A ring of 21 squares around 1/4 of a flux quantum

· · · · · · A B ·
· · C D E F G H I
· J K ○ ○ ○ ○ L M
N O P Q R S T U ·

A flux f = 1/4 threads the hole ○, and the lettered unit squares are field-free, with Neumann walls. Bound the lowest eigenvalue λ₁ of the continuum magnetic Laplacian.

Bounds, including those on the difference between two levels, are rounded outwards (lower ones down, upper ones up). Gaps and that difference come from the printed bounds.

For an upper bound, let ψ have constant modulus, and let its phase change only across the strips from the hole to the outside: D, E, F, Q, R, S and T of length 1; AG, JK and LM of length 2. They add like resistors, to Σ1/length = 17/2, so λ₁ ≤ (π/2)²/(21×17/2) ≤ 0.0139.

From below, split ψ into its means on the squares and a remainder, which costs at least π². That gives 1/λ₁ ≤ 1/a + 1/π², where a is the lowest level of the squares' graph Laplacian, with the phase π/2 on PQ. Less 0.00878, that matrix has these Gaussian pivots:

square | neighbours | diagonal | pivot
A | B G | 1.99122 | 1.991
B | A H | 1.99122 | 1.489
C | D K | 1.99122 | 1.991
D | C E | 1.99122 | 1.489
E | D F | 1.99122 | 1.320
F | E G | 1.99122 | 1.233
G | A F H | 2.99122 | 1.509
H | B G I L | 3.99122 | 2.134
I | H M | 1.99122 | 1.523
J | K O | 1.99122 | 1.991
K | C J P | 2.99122 | 1.629
L | H M U | 2.99122 | 2.371
M | I L | 1.99122 | 0.607
N | O | 0.99122 | 0.991
O | J N P | 2.99122 | 1.323
P | K O Q | 2.99122 | 1.062
Q | P R | 1.99122 | 1.049
R | Q S | 1.99122 | 1.038
S | R T | 1.99122 | 1.028
T | S U | 1.99122 | 1.019
U | L T | 1.99122 | 2.6×10⁻⁵

All 21 are positive, so a > 0.00878 and λ₁ ≥ 0.00877. On Crouzeix–Raviart triangles of diameter h:

h | edges | Liu's bound | linear Ritz | gap/Ritz | time
1 | 144 | 0.0093 | 0.0110 | 15% | 20 ms
1/2 | 540 | 0.00982 | 0.01047 | 6.2% | 50 ms
1/4 | 2088 | 0.01001 | 0.01027 | 2.5% | 90 ms
1/8 | 8208 | 0.01008 | 0.01020 | 1.2% | 0.4 s

Given Liu's bound on a higher level, Lehmann–Goerisch with quartic elements encloses two.

f | graph bound | given | λ₁ | λ₂ | strips' bound
1/10 | 0.00140 | λ₃ ≥ 0.267 | 0.001637 to 0.001638 | 0.1014 to 0.1015 | 2π²/8925 ≤ 0.00222
1/5 | 0.00563 | λ₃ ≥ 0.284 | 0.006515 to 0.006517 | 0.08863 to 0.08865 | 8π²/8925 ≤ 0.00885
1/4 | 0.00877 | λ₃ ≥ 0.295 | 0.01013 to 0.01014 | 0.08065 to 0.08066 | π²/714 ≤ 0.0139
3/10 | 0.0124 | λ₃ ≥ 0.307 | 0.01452 to 0.01453 | 0.07224 to 0.07226 | 6π²/2975 ≤ 0.0200
2/5 | 0.0219 | λ₃ ≥ 0.329 | 0.02540 to 0.02541 | 0.05542 to 0.05543 | 32π²/8925 ≤ 0.0354
9/20 | 0.0274 | λ₃ ≥ 0.336 | 0.03167 to 0.03168 | 0.04757 to 0.04758 | 27π²/5950 ≤ 0.0448
1/2 | 0.0317 | λ₃ ≥ 0.339 | 0.03646 to 0.03647 | 0.04225 to 0.04226 | 2π²/357 ≤ 0.0553

At f = 1/2 they avoid crossing by 0.00578 to 0.00580, and the lower quartic state has these probabilities, in percent and uncertified:

  ·   ·   ·   ·   ·   · 9.0 9.1   ·
  ·   · 3.3 4.6 6.3 7.8 8.6 8.5 8.5
  · 2.1 2.1   ○   ○   ○   ○ 7.2 7.9
1.9 1.8 1.2 0.3 0.1 1.2 3.2 5.3   ·